A spin glass with unequal bonds on the NbO net, repeating every 24 sites

The infinite NbO net consists of the integer points (x, y, z) with one or two odd coordinates, with metric R² = x² + y² + z². Spins σ = ±1 have H = −Σ J σσ′, with bonds on the pairs at R² = 1. The couplings have periods (2,2,2), (2,−2,2) and (−2,2,2). A cell's sites are a (1,0,0), b (0,1,0), c (2,−1,1), d (0,0,1), e (1,0,1), f (0,1,1), g (2,1,1), h (−1,2,1), i (1,2,1), j (1,−1,2), k (1,0,2), l (3,0,2), m (−1,1,2), n (0,1,2), o (1,1,2), p (2,1,2), q (1,2,2), r (0,3,2), s (0,0,3), t (2,0,3), u (2,1,3), v (0,2,3), w (1,2,3), x (1,1,4). Two letters name a bond, which may cross into the next cell. Unless listed, J = 1.

Sample 1: J = −1 on bx, du, gp, lx, tu; J = −2 on bc, hk, is; J = 2 on ae, ax, df, dw, ek, iq, ru; J = 3 on ah, am, cn, cs, ev, ft, gv, ht, it.
Sample 2: J = −1 on ae, du, ht, mn, tu; J = −2 on bf, gv; J = 2 on bx, ft, gp, iq, jk, jr, lw, ru, vw; J = −3 on cn, cs, il, it; J = 3 on am, ax, bj, cv, ek, gr, hk, no, op, rx.
Sample 3: J = −1 on oq, ru; J = −2 on ax; J = 2 on bj, cn, dw, gp, gv, jq, lw, tu; J = −3 on du, ft; J = 3 on bf, ek, gr, ht, lx, pu, rx.
Sample 4: J = −1 on ae, ah, cn, cs, cv, gp, rx; J = −2 on de, oq; J = 2 on bf, bj, df, it, jk, jq, lw, ru; J = −3 on ev, gv, pu; J = 3 on ax, bx, ek, fn, ft, hs, mp, vw.

Bound each sample's ground-state energy per cell, E₀, over all configurations of the infinite lattice.

Per cell, E = −S + 2W, where S is the sum of the strengths |J|, and W is that sum over the broken (positive) terms. A loop with a negative product of J is frustrated: it must break a bond. If such loops are weighted so that those through each term add to at most its strength, their total weight is at most W. Those tried here repeat no letter, and loops must close in the infinite lattice.

Sample 1 has S = 76. Its shortest candidates have 6 terms (aedfbx, aedupm, ahsgpm, ahturx, bcvekj, bcvwlx, bfthkj, cnmlis, cnokhs, dekjru, dupoqw, ekopgv, gpmlwv, grjkhs, ilmput, iqjrut), and the best weights give W ≥ 13/2. Breaking tu in every cell and bf, bx, cv, du, hs, jk, ko, lm, mn, mp, op in 1/2 of the cells would pay for these, but gives aedftilx no break. Allowing up to 8, 10 terms (82, 278 candidates) gives 54/7, 8.
The certificate puts weight 1 on ahturx, bfthkj; 1/2 on bcvwlx, cnmlis, cnokhs, dupoqw, ekopgv, aevcsilm, bcnoqwlx, cnfdekhs, cnfdurgs, devgsitf, ahtfdwvgpm, cnmpurjqis. So E₀ ≥ −76 + 2·8 = −60.
Setting σ = −1 only on a, c, e, g, k, and reversing all spins with each step of (−2,2,2), breaks de, du, jk, ko, lm, lw, mp, tu, so W = 8 and E₀ = −60. The shortest loops proved 81% of W. A ground state can break terms with spare strength only at zero density, and here these are ae, ah, am, ax, bc, dw, ek, ev, ft, gr, gv, ht, iq, it, jq, jr.

Sample 2 has S = 87. Its shortest candidates have 6 terms (aevcnm, ahscbx, bcsiqj, bfdwqj, bftilx, cnoqwv, dekjru, dfnmlw, dupoqw, durxlw, ekopgv, fnoqit, gpmlwv, grjqwv, grxlis, ilmput), and the best weights give W ≥ 7. Breaking bc, de, ev, fn, lx, mp, qw in every cell would pay for these, but gives amncvgrx no break. Allowing up to 8 terms (84 candidates) gives 9.
The certificate puts weight 1 on ahscbx, bfdwqj, dekjru, fnoqit, grxlis, gpmlwv, amncvgrx, aekopgrx, ekhtilwv. So E₀ ≥ −87 + 2·9 = −69.
Setting σ = −1 only on c, d, f, l, t, v, w breaks ae, bc, de, ev, fn, lm, lx, mn, qw, so W = 9 and E₀ = −69. The shortest loops proved 78% of W. Strength is spare on am, bf, bj, bx, cn, cs, cv, ft, hk, il, iq, it, jk, jr, no, op, pu, ru, tu.

Sample 3 has S = 75. Its shortest candidates have 6 terms (aedfbx, aedupm, aevgrx, ahscbx, ahtfnm, bfthkj, bftilx, cnoqwv, gpoqis, iqjrut), and the best weights give W ≥ 5. Breaking ae, ah, hk, it, oq in every cell would pay for these, but gives amncvgrx no break. Allowing up to 8 terms (66 candidates) gives 7.
The certificate puts weight 1 on ahtfnm, aevgrx, bfthkj, cnoqwv, iqjrut, bftupmlx, bcsgpudf. So E₀ ≥ −75 + 2·7 = −61.
Setting σ = +1 only on a, c, q, r, v, w, x, and reversing all spins with each step of (2,2,2) or (−2,2,2), breaks ae, bc, cv, ft, iq, so W = 7 and E₀ = −61. The shortest loops proved 71% of W. Strength is spare on ax, bj, cn, de, du, dw, ek, gp, gr, gv, hs, ht, il, is, jq, ko, lw, lx, op, pu, rx.

Sample 4 has S = 80. Its shortest candidates have 6 terms (aedupm, ahtfnm, bcsiqj, bcvwlx, cnoqwv, dekjru, dekonf, durxlw, ekopgv, fnoqit, grjqwv, grxlis, hkoput, ilmput), and the best weights give W ≥ 13/2. Breaking iq, ko in every cell and ah, am, cv, du, il, jr, lm, lx, qw in 1/2 of the cells would pay for these, but gives amnfturx only 1/2 of a break. Allowing up to 8 terms (84 candidates) gives 8.
The certificate puts weight 1 on aedupm, bcvwlx, ekopgv, fnoqit, grjqwv, ilmput, cnfdekhs, dfthsgvw. So E₀ ≥ −80 + 2·8 = −64.
Setting σ = −1 only on c, e, g, j, k, q, s, t, u, v, w, and reversing all spins with each step of (2,2,2), (2,−2,2) or (−2,2,2), breaks am, cn, gs, il, iq, jr, ko, lx, so W = 8 and E₀ = −64. The shortest loops proved 81% of W. Strength is spare on ah, ax, bf, bj, bx, ek, ev, fn, ft, hs, is, jk, jq, lw, mn, mp, oq, pu, ru, rx.

All this took 1 s.